Two electrons and a fixed charge of −2 in a trap, lowest ³Pᵉ state: a moment bootstrap for the energy, and which identities to add

Electrons 1 and 2 move around a fixed centre of charge −2. Their distances from it are a and b, and from each other u, and ∇ acts on the coordinates of both. A harmonic trap of frequency 2 pulls both towards the centre. E is the lowest level with orbital angular momentum 1 and even parity. In atomic units
  H = −∇²/2 + V, with V = 2/a + 2/b + 1/u + 2a² + 2b².
A large variational calculation gives E ≈ 14.66190 (computed). The task is to prove a lower bound without a basis set.

The configurations are |a − b| ≤ u ≤ a + b. The cosines of the triangle's angles at 1, 2 and the centre are c₁ = (a² + u² − b²)/(2au), c₂ = (b² + u² − a²)/(2bu) and c = (a² + b² − u²)/(2ab). The Cartesian coordinates x₁, y₁, x₂, y₂ are measured from the centre. The lowest state with angular momentum 0 about the z axis is unique and has no nodes beyond those that its symmetry forces, so it is χ times a function of a, b and u that is symmetric in a and b, where χ = x₁y₂ − y₁x₂. As ∇²χ = 0, ∇²(χf) = χΔf, where Δf = ∇²f + 2∇χ·∇f/χ. Then
  |∇a|² = 1, |∇b|² = 1, |∇u|² = 2, ∇a·∇b = 0, ∇a·∇u = c₁, ∇b·∇u = c₂, Δa = 4/a, Δb = 4/b, Δu = 8/u.

Let ψ be the lowest state, ⟨X⟩ the mean of X with weight |ψ|², and g = ∇ ln(ψ/χ). For any function f, ⟨f(H − E)⟩ = 0, which after integrating by parts reads
  ⟨f|g|²/2 + f(V − E) − Δf/4⟩ = 0.
For any vector field Y, integrating by parts gives
  ⟨Y·g + div Y/2⟩ = 0,
where div includes the weight |χ|², so that div(h∇v) = ∇h·∇v + hΔv. Here Y and ∇f must stay bounded near the charges, have no jumps, and grow at most like a power, so that no boundary term is left. The bootstrap keeps a few of these identities, forgets that they come from a wave function, and allows any probability distribution of the configuration and of g that satisfies them. The bound is the lowest energy of any allowed distribution. An identity that this distribution already satisfies can't improve it alone. One that it violates may not either, if other distributions tie with it. To prove a bound, add the identities with multipliers, so that f and Y become sums, and κ multiplies the virial theorem, ⟨|g|²/2 − V′/2⟩ = 0, where V′ is the derivative of V with respect to a dilation, which multiplies each term by its degree in length. Completing the square in g gives
  ⟨f(V − E) − κV′/2 − Δf/4 + div Y/2 − |Y|²/(2(f + κ))⟩ ≤ 0, provided that f ≥ 0 and f + κ ≥ 0.
So if the function in these brackets is nowhere negative with E₀ in place of E, then (E − E₀)⟨f⟩ ≥ 0, and E ≥ E₀. “Proved” means that this was verified rigorously for all configurations by Bernstein subdivision. Proved bounds are rounded down, and the gaps and their percentages come from the bounds and E as printed. Limits are for ε → 0⁺, and a vanishing probability can still add to a mean that is large there. The distributions are rounded, so they meet even the kept identities only to within about 3% of their terms.

Each round scans a list of 25 simple identities for single additions, taking each f with its matching Y. It also looks for groups, by adding all the identities up to some degree and, if they gain, dropping the least useful in turn. It sets aside additions that gain too little, are numerically doubtful, or would bring more than 8 new identities or 20 in all. Of the rest it keeps the one with the largest estimate of ln(old gap/new gap)/(n + 1), even if another has a better bound. Here n is the number of identities added, and the gap is to the computed E. Any other additions shown are picked afterwards, and only if their bounds are worse and don't nearly tie. The tests on the distributions also come afterwards, and play no part in the choice.

Start with (1) and (2):
  (1) f = 1: ⟨|g|²⟩/2 + 2⟨1/a⟩ + 2⟨1/b⟩ + ⟨1/u⟩ + 2⟨a²⟩ + 2⟨b²⟩ − E = 0.
  (2) Y = ∇a + ∇b: ⟨∇a·g⟩ + ⟨∇b·g⟩ + 2⟨1/a⟩ + 2⟨1/b⟩ = 0.
With f = 1 and Y = 1.8∇a + 1.8∇b, E ≥ 12.2 is proved, which leaves a gap of 2.5 to the computed E.
The allowed distribution with the lowest energy is about this one (computed), which no wave function has:
  probability 1 at a = 1.13, b = 1.13, u = 2.26 (in line on opposite sides of the centre), with g = −1.8∇a − 1.8∇b

Round 1. Some of the candidate identities, tested on this distribution with E = 12.2:
  (3) f = u: ⟨u|g|²⟩/2 − 2⟨1/u⟩ + 1 + 2⟨u/a⟩ + 2⟨u/b⟩ + 2⟨a²u⟩ + 2⟨b²u⟩ − E⟨u⟩ = 0.
    Here the left side is 7.3 − 0.9 + 1.0 + 4.0 + 4.0 + 5.8 + 5.8 − 27.6 ≈ −0.6.
  (4) Y = u∇a + u∇b: ⟨u∇a·g⟩ + ⟨u∇b·g⟩ + ⟨c₁ + c₂⟩/2 + 2⟨u/a⟩ + 2⟨u/b⟩ = 0.
    Here the left side is −4.07 − 4.07 + 1.00 + 4.00 + 4.00 ≈ 0.86.
  (5) The virial theorem, from ⟨[H, G]⟩ = 0 for the generator G of dilations: ⟨|g|²⟩/2 + ⟨1/a⟩ + ⟨1/b⟩ + ⟨1/u⟩/2 − 2⟨a²⟩ − 2⟨b²⟩ = 0.
    Here the left side is 3.24 + 0.88 + 0.88 + 0.22 − 2.55 − 2.55 ≈ 0.12.
  (6) Y = a∇a + b∇b: ⟨a∇a·g⟩ + ⟨b∇b·g⟩ + 5 = 0.
    Here the left side is −2.03 − 2.03 + 5.00 ≈ 0.94.
Adding identities to those kept so far would give (computed):
  (3) and (4): E ≥ 12.70
  (5): no gain (meaning under about 1% of what is left to gain)
  (6): E ≥ 14.22
Keep (6). With f = 1 and Y = (2a − 0.5)∇a + (2b − 0.5)∇b, E ≥ 14.22 is proved, which leaves a gap of 0.44.

Round 2. Some of the candidate identities:
  (7) Y = ∇u: ⟨∇u·g⟩ + 4⟨1/u⟩ = 0.
  (8) f = a + b: ⟨(a + b)|g|²⟩/2 − ⟨1/a⟩ − ⟨1/b⟩ + 4 + 2⟨a/b⟩ + ⟨a/u⟩ + 2⟨b/a⟩ + ⟨b/u⟩ + 2⟨a³⟩ + 2⟨a²b⟩ + 2⟨ab²⟩ + 2⟨b³⟩ − E⟨a + b⟩ = 0.
  (9) Y = a∇u + b∇u: ⟨(a + b)∇u·g⟩ + ⟨c₁ + c₂⟩/2 + 4⟨a/u⟩ + 4⟨b/u⟩ = 0.
Adding identities to those kept so far would give (computed):
  (7) and (8): E ≥ 14.57
  (3) and (4): E ≥ 14.31
  (4): no gain
  (9): no gain
Keep (7) and (8). Leaving one of them out would give, for example (computed):
  (8) alone: E ≥ 14.37
  (7) alone: E ≥ 14.40
With f = 1 + 0.024a + 0.024b and Y = (2.34a − 0.736)∇a + (2.34b − 0.736)∇b − 0.13∇u, E ≥ 14.568 is proved, which leaves a gap of 0.094.
The allowed distribution with the lowest energy is about this one (computed), which no wave function has:
  probability 0.73 at a = 1.07, b = 1.07, u = 1.56 (94° apart as seen from the centre), with g = −1.68∇a − 1.68∇b + 0.12∇u
  probability 0.27 at a = 2.16, b = 0.78, u = 1.79 (52° apart as seen from the centre), with g = −4.03∇a − ∇b + 0.12∇u

Round 3. Some of the candidate identities, tested on this distribution with E = 14.568:
  (10) Y = a∇b + b∇a: ⟨b∇a·g⟩ + ⟨a∇b·g⟩ + 2⟨a/b⟩ + 2⟨b/a⟩ = 0.
    Here the left side is −2.07 − 1.85 + 2.96 + 1.66 ≈ 0.70.
  (3) as above.
    Here the left side is 6.9 − 1.2 + 1.0 + 2.6 + 3.4 + 7.1 + 3.2 − 23.6 ≈ −0.6.
  (4) as above.
    Here the left side is −3.71 − 2.31 + 0.62 + 2.58 + 3.37 ≈ 0.55.
  (11) Y = au∇b + bu∇a: ⟨bu∇a·g⟩ + ⟨au∇b·g⟩ + 2⟨au/b⟩ + 2⟨bu/a⟩ + ⟨ac₂⟩/2 + ⟨bc₁⟩/2 = 0.
    Here the left side is −3.42 − 3.02 + 4.95 + 2.63 + 0.20 + 0.38 ≈ 1.72.
Adding identities to those kept so far would give (computed):
  (10): E ≥ 14.594
  (3) and (4): E ≥ 14.610
  (11): E ≥ 14.611
Keep (11). With f = 1 + 0.038a + 0.038b and Y = (−0.848 + 2.446a + 0.033bu)∇a + (−0.848 + 2.446b + 0.033au)∇b − 0.13∇u, E ≥ 14.61 is proved, which leaves a gap of 0.052.
The allowed distribution with the lowest energy is about this one (computed), which no wave function has:
  probability 0.753 at a = 1.62, b = 1.02, u = 1.69 (76° apart as seen from the centre), with g = −2.88∇a − 1.58∇b + 0.12∇u
  probability 0.23 at a = 0.74, b = 0.74, u = 1.4 (142° apart as seen from the centre), with g = −0.943∇a − 0.943∇b + 0.12∇u
  probability 0.014 at a = 2, b = 2, u = 4 (in line on opposite sides of the centre), with g = −3.74∇a − 3.74∇b + 0.11∇u
  probability 0.003 at a = 1.14, b = 1.14, u = 1.57 (87° apart as seen from the centre), with g = −1.84∇a − 1.84∇b + 0.12∇u

Round 4. Some of the candidate identities, tested on this distribution with E = 14.61:
  (9) as above.
    Here the left side is −6.27 + 0.68 + 3.41 + 2.34 ≈ 0.16.
  (12) Y = u∇u: ⟨u∇u·g⟩ + 5 = 0.
    Here the left side is −4.32 + 5.00 ≈ 0.68.
  (10) as above.
    Here the left side is −2.39 − 2.12 + 2.89 + 1.44 ≈ −0.18.
  (4) as above.
    Here the left side is −4.02 − 2.43 + 0.68 + 2.51 + 3.43 ≈ 0.17.
Adding identities to those kept so far would give (computed):
  (9): E ≥ 14.614
  (10) and (12): E ≥ 14.624
  (4): E ≥ 14.614
  (12): E ≥ 14.620
  (10): no gain
Keep (10) and (12). With f = 1 + 0.04a + 0.04b and Y = (−0.8555 + 2.464a + 0.03b + 0.012bu)∇a + (−0.8555 + 0.03a + 2.464b + 0.012au)∇b + (0.03u − 0.187)∇u, E ≥ 14.622 is proved, which leaves a gap of 0.040.
The allowed distribution with the lowest energy is about this one (computed), which no wave function has:
  probability 0.38 at a = 1.67, b = 0.94, u = 1.59 (69° apart as seen from the centre), with g = −2.99∇a − 1.4∇b + 0.13∇u
  probability 0.36 at a = 1.09, b = 1.09, u = 1.38 (79° apart as seen from the centre), with g = −1.73∇a − 1.73∇b + 0.13∇u
  probability 0.14 at a = 2.01, b = 1.13, u = 3.14 (in line on opposite sides of the centre), with g = −3.71∇a − 1.83∇b + 0.082∇u
  probability 0.12 at a = 0.67, b = 0.67, u = 1.31 (156° apart as seen from the centre), with g = −0.784∇a − 0.784∇b + 0.14∇u

Round 5. Some of the candidate identities, tested on this distribution with E = 14.622:
  (9) as above.
    Here the left side is −6.59 + 0.68 + 3.34 + 2.48 ≈ −0.09.
  (5) as above.
    Here the left side is 4.11 + 0.81 + 1.04 + 0.32 − 4.21 − 1.99 ≈ 0.08.
  (4) as above.
    Here the left side is −4.26 − 2.52 + 0.68 + 2.54 + 3.44 ≈ −0.12.
  (13) Y = ab∇a + ab∇b: ⟨ab∇a·g⟩ + ⟨ab∇b·g⟩ + 5⟨a⟩/2 + 5⟨b⟩/2 = 0.
    Here the left side is −3.61 − 2.11 + 3.47 + 2.47 ≈ 0.22.
Adding identities to those kept so far would give (computed):
  (9): no gain
  (5): no gain
  (4): no gain
  (13): E ≥ 14.638
Keep (13). With f = 1 + 0.052a + 0.052b and Y = (−0.818 + 2.456a − 0.04b + 0.1ab + 0.002bu)∇a + (−0.818 − 0.04a + 2.456b + 0.1ab + 0.002au)∇b + (0.033u − 0.197)∇u, E ≥ 14.637 is proved, which leaves a gap of 0.025.
The allowed distribution with the lowest energy is about this one (computed), which no wave function has:
  probability 0.403 at a = 1.49, b = 0.87, u = 1.53 (76° apart as seen from the centre), with g = −2.62∇a − 1.24∇b + 0.13∇u
  probability 0.24 at a = 1.37, b = 1.33, u = 1.36 (60° apart as seen from the centre), with g = −2.35∇a − 2.26∇b + 0.13∇u
  probability 0.18 at a = 0.76, b = 0.76, u = 1.38 (130° apart as seen from the centre), with g = −0.999∇a − 0.999∇b + 0.14∇u
  probability 0.11 at a = 1.71, b = 0.69, u = 2.4 (in line on opposite sides of the centre), with g = −3.09∇a − 0.83∇b + 0.1∇u
  probability 0.067 at a = 1.8, b = 1.8, u = 3.6 (in line on opposite sides of the centre), with g = −3.26∇a − 3.26∇b + 0.066∇u

Round 6. Some of the candidate identities, tested on this distribution with E = 14.637:
  (14) Y = u²∇u: ⟨u²∇u·g⟩ + 6⟨u⟩ = 0.
    Here the left side is −11.5 + 10.2 ≈ −1.3.
  (15) f = a² + b²: ⟨(a² + b²)|g|²⟩/2 − 5 + 2⟨a²/b⟩ + ⟨a²/u⟩ + 2⟨a⟩ + 2⟨b²/a⟩ + ⟨b²/u⟩ + 2⟨b⟩ + 2⟨a⁴⟩ + 4⟨a²b²⟩ + 2⟨b⁴⟩ − E⟨a² + b²⟩ = 0.
    Here the left side is 15.4 − 5.0 + 4.2 + 1.2 + 2.7 + 1.6 + 0.7 + 2.0 + 9.1 + 9.6 + 3.5 − 45.2 ≈ −0.2.
  (16) Y = a²∇b + b²∇a: ⟨b²∇a·g⟩ + ⟨a²∇b·g⟩ + 2⟨a²/b⟩ + 2⟨b²/a⟩ = 0.
    Here the left side is −2.68 − 3.08 + 4.18 + 1.61 ≈ 0.03.
  (17) Y = a²∇a + b²∇b: ⟨a²∇a·g⟩ + ⟨b²∇b·g⟩ + 3⟨a⟩ + 3⟨b⟩ = 0.
    Here the left side is −5.02 − 2.12 + 4.12 + 3.01 ≈ −0.01.
  (18) Y = au∇u + bu∇u: ⟨(au + bu)∇u·g⟩ + 5⟨a⟩ + 5⟨b⟩ + ⟨u(c₁ + c₂)⟩/2 = 0.
    Here the left side is −13.7 + 6.9 + 5.0 + 1.3 ≈ −0.5.
Adding identities to those kept so far would give (computed):
  (14): E ≥ 14.6458
  (15), (16) and (17): E ≥ 14.6395
  (18): E ≥ 14.6423
Keep (14). With f = 1 + 0.052a + 0.052b and Y = (−0.8034 + 2.445a − 0.056b + 0.11ab + 0.005bu)∇a + (−0.8034 − 0.056a + 2.445b + 0.11ab + 0.005au)∇b + (−0.232 + 0.068u − 0.009u²)∇u, E ≥ 14.6452 is proved, which leaves a gap of 0.017.
The allowed distribution with the lowest energy is about this one (computed), which no wave function has:
  probability 0.39 at a = 1.62, b = 0.79, u = 1.97 (104° apart as seen from the centre), with g = −2.9∇a − 1.06∇b + 0.12∇u
  probability 0.29 at a = 0.84, b = 0.84, u = 1.06 (78° apart as seen from the centre), with g = −1.18∇a − 1.18∇b + 0.16∇u
  probability 0.17 at a = 1.58, b = 1.58, u = 2.52 (106° apart as seen from the centre), with g = −2.8∇a − 2.8∇b + 0.1∇u
  probability 0.15 at a = 1.37, b = 1.37, u = 1.38 (60° apart as seen from the centre), with g = −2.35∇a − 2.35∇b + 0.14∇u

Round 7. Some of the candidate identities, tested on this distribution with E = 14.6452:
  (9) as above.
    Here the left side is −6.61 + 0.69 + 3.22 + 2.57 ≈ −0.13.
  (17) as above.
    Here the left side is −4.87 − 2.26 + 4.05 + 3.08 ≈ 0.00.
  (19) f = ab: ⟨ab|g|²⟩/2 − ⟨a/b⟩ − ⟨b/a⟩ + 2⟨a⟩ + ⟨ab/u⟩ + 2⟨b⟩ + 2⟨a³b⟩ + 2⟨ab³⟩ − E⟨ab⟩ = 0.
    Here the left side is 7.0 − 1.4 − 0.8 + 2.7 + 0.8 + 2.1 + 6.1 + 4.1 − 20.6 ≈ 0.0.
  (3) as above.
    Here the left side is 8.0 − 1.3 + 1.0 + 2.5 + 3.5 + 7.4 + 4.3 − 25.1 ≈ 0.3.
  (4) as above.
    Here the left side is −4.11 − 2.73 + 0.69 + 2.52 + 3.52 ≈ −0.11.
  (5) as above.
    Here the left side is 4.09 + 0.80 + 1.06 + 0.32 − 3.87 − 2.31 ≈ 0.09.
Adding identities to those kept so far would give (computed):
  (3) and (4): E ≥ 14.6476
  (5), (9), (17) and (19): E ≥ 14.6525
  (4): E ≥ 14.6467
  (5): E ≥ 14.6463
Keep (5), (9), (17) and (19). Leaving one of them out would give, for example (computed):
  (9), (17) and (19) alone: E ≥ 14.6471
  (5), (9) and (17) alone: E ≥ 14.6507
With f = 1 + 0.6056a + 0.6056b + 0.04ab, Y = (−0.6367 + 2.1603a − 0.6b + 1.2a² + 1.5ab + 0.04bu)∇a + (−0.6367 − 0.6a + 2.1603b + 1.5ab + 0.04au + 1.2b²)∇b + (−0.266 − 0.12a − 0.12b + 0.164u − 0.021u²)∇u and κ = 0.13, E ≥ 14.6521 is proved, which leaves a gap of 0.0098.
One more round was tried, but did not end in a better proved bound.

With 14 identities, the gap is 0.40% of the first one.